Order of two Bloch levels at Γ in a rectangular lattice with plane group p2gg

A particle in the infinite continuum has H = −∇² + V, with

V = C₁ − C₂ − 0.4 C₃
C₁ = cos x cos y
C₂ = sin 2x sin y
C₃ = cos 2y

The coordinates are the phases bᵢ·r of the cell's reciprocal basis, so ∇² = ∂x² + 2∂y², with energies in units of ħ²b₁²/2m. Reciprocal vectors G = (h, j) have integer entries, and |G|² = h² + 2j².

At Bloch vector k = (0, 0), sector A is odd under (x, y) → (−x + π, y + π) and (x + π, −y + π). Sector B is even under (−x + π, y + π), and odd under (x + π, −y + π). Bound their lowest levels, E_A and E_B, and Δ = E_B − E_A.

Bounds are rounded outwards (lower ones down, upper ones up). Percentages, and bounds on Δ for this V, come from the printed numbers.

Term by term V ≥ −(1×1 + 1×1 + 0.4×1) = −2.4, and subdividing the cell proves V ≥ v = −1.43.

Sector A has symmetrized waves of kinetic energy 1, 2, 3, …, of which eight are needed.

function | kinetic energy t | mean square
f₁ = cos x | 1 | 1/2
f₂ = cos y | 2 | 1/2
f₃ = sin x sin y | 3 | 1/4
f₄ = cos 2x cos y | 6 | 1/4
f₅ = cos x cos 2y | 9 | 1/4
f₆ = sin 3x sin y | 11 | 1/4
f₇ = sin 2x sin 2y | 12 | 1/4
f₈ = cos 3y | 18 | 1/2

C₁f₁ = (1/2) f₂ + (1/2) f₄
C₂f₁ = (1/2) f₃ + (1/2) f₆
C₃f₁ = f₅
Vf₁ = 0.5 f₂ − 0.5 f₃ + 0.5 f₄ − 0.4 f₅ − 0.5 f₆
C₁f₂ = (1/2) f₁ + (1/2) f₅
C₂f₂ = (1/2) f₇
C₃f₂ = (1/2) f₂ + (1/2) f₈
Vf₂ = 0.5 f₁ − 0.2 f₂ + 0.5 f₅ − 0.5 f₇ − 0.2 f₈

So f₁ has energy θ = 1, and squared couplings (after normalization) w₂ = 0.5² = 0.25, w₃ = 0.5²/2 = 0.125, w₄ = 0.5²/2 = 0.125, w₅ = 0.4²/2 = 0.08 and w₆ = 0.5²/2 = 0.125. Orthogonal to f₁ and f₂, H ≥ t + v ≥ 3 − 1.43 = 1.57. So E = 0.59 is a lower bound if the Schur complement of H − E on f₁ and f₂ is nonnegative. Each other function lowers that by at most the product of its couplings over t + v − E, which leaves 1/2 × [[a, b], [b, c]], with
a = 0.41 − 0.125/0.98 − 0.125/3.98 − 0.08/6.98 − 0.125/8.98 ≥ 0.2256
c = 1.21 − 0.125/6.98 − 0.125/9.98 − 0.04/15.98 ≥ 1.177
|b| = |0.5 + 0.1/6.98| ≤ 0.5144
As a > 0 and ac ≥ b², E_A ≥ 0.59. From above, f₁ + u f₂ has energy (1 + u + 1.8 u²)/(1 + u²), and u = −0.48 gives E_A ≤ 0.760.

Sector B starts at t = 1, 3, 6, …, of which ten are needed.

function | t | mean square
g₁ = sin x | 1 | 1/2
g₂ = cos x sin y | 3 | 1/4
g₃ = sin 2x cos y | 6 | 1/4
g₄ = sin 2y | 8 | 1/2
g₅ = sin 3x | 9 | 1/2
g₆ = sin x cos 2y | 9 | 1/4
g₇ = cos 3x sin y | 11 | 1/4
g₈ = cos 2x sin 2y | 12 | 1/4
g₉ = sin 3x cos 2y | 17 | 1/4
g₁₀ = cos x sin 3y | 19 | 1/4

C₁g₁ = (1/2) g₃
C₂g₁ = (1/2) g₂ − (1/2) g₇
C₃g₁ = g₆
Vg₁ = −0.5 g₂ + 0.5 g₃ − 0.4 g₆ + 0.5 g₇
C₁g₂ = (1/4) g₄ + (1/4) g₈
C₂g₂ = (1/4) g₁ + (1/4) g₅ − (1/4) g₆ − (1/4) g₉
C₃g₂ = −(1/2) g₂ + (1/2) g₁₀
Vg₂ = −0.25 g₁ + 0.2 g₂ + 0.25 g₄ − 0.25 g₅ + 0.25 g₆ + 0.25 g₈ + 0.25 g₉ − 0.2 g₁₀

Here θ = 1, and w₂ = 0.5²/2 = 0.125, w₃ = 0.5²/2 = 0.125, w₆ = 0.4²/2 = 0.08 and w₇ = 0.5²/2 = 0.125. Keeping g₁ and g₂, with E = 0.887 below 6 − 1.43:
a = 0.113 − 0.125/3.683 − 0.08/6.683 − 0.125/8.683 ≥ 0.0526
c = 1.1565 − 0.0625/5.683 − 0.09375/6.683 − 0.03125/9.683 − 0.03125/14.683 − 0.02/16.683 ≥ 1.1249
|b| = |−0.25 + 0.05/6.683| ≤ 0.2426
As a > 0 and ac ≥ b², E_B ≥ 0.887. From above, g₁ + u g₂ has energy (1 − 0.5 u + 1.6 u²)/(1 + 0.5 u²), and u = 0.22 gives E_B ≤ 0.945.

So far 0.127 ≤ Δ ≤ 0.355, which already puts A lower. Now let P project on a sector's n functions of least kinetic energy, listed above or not. Ritz's upper bound ignores the rest. Schur's lower bound keeps the couplings to them, but lowers V to −1.43 among them. Aronszajn's lowers W = V + 1.43 ≥ 0 to WP(PWP)⁻¹PW, and also bounds the second level, which Temple's inequality needs.

sector | n | Ritz (upper) | Schur | Aronszajn | Temple | (upper − best lower)/splitting | time
A | 1 | 1.00 | 0.19 | 0.33 | −4.82 | 291% | 3 ms
A | 3 | 0.719 | 0.657 | 0.661 | 0.417 | 25% | 2 ms
A | 7 | 0.6718 | 0.6674 | 0.6675 | 0.6351 | 1.9% | 2 ms
A | 17 | 0.6679665 | 0.6679593 | 0.6679594 | 0.6677980 | 0.0031% | 2 ms
A | 38 | 0.66795963 | 0.66795962 | 0.66795962 | 0.66795961 | 4.3×10⁻⁶% | 4 ms
B | 1 | 1.00 | 0.78 | 0.80 | 0.42 | 87% | 3 ms
B | 3 | 0.920 | 0.893 | 0.894 | 0.828 | 11% | 3 ms
B | 7 | 0.89837 | 0.89807 | 0.89807 | 0.89641 | 0.13% | 3 ms
B | 16 | 0.8981049 | 0.8981011 | 0.8981011 | 0.8980558 | 0.0017% | 4 ms

Hence 0.23014147 ≤ Δ ≤ 0.23014528, and A is lower. Among all the levels at this k (uncertified), E_A is band 2 and E_B is band 3.

First-order perturbation theory gives Δ = 0, missing the splitting. Second order gives 1 − 0.25/1 − 0.125/2 − 0.125/5 − 0.08/8 − 0.125/10 ≈ 0.6400 for A, which is provably too low, by about 12% of |Δ|. For B it gives 1 − 0.125/2 − 0.125/5 − 0.08/8 − 0.125/10 ≈ 0.8900, which is provably too low, by about 3.5% of |Δ|.

By Hellmann–Feynman, ⟨C⟩ is a level's slope in that term's amplitude. Every term has mean 0 in f₁ and g₁. The means in the converged states are uncertified, and the last column is proved.

term | mean in state A | in state B | Δ without the term
C₁ | −0.43 | −0.05 | [−0.000001, 0.000001]
C₂ | 0.10 | 0.13 | [0.245, 0.246]
C₃ | 0.14 | 0.03 | [0.190, 0.191]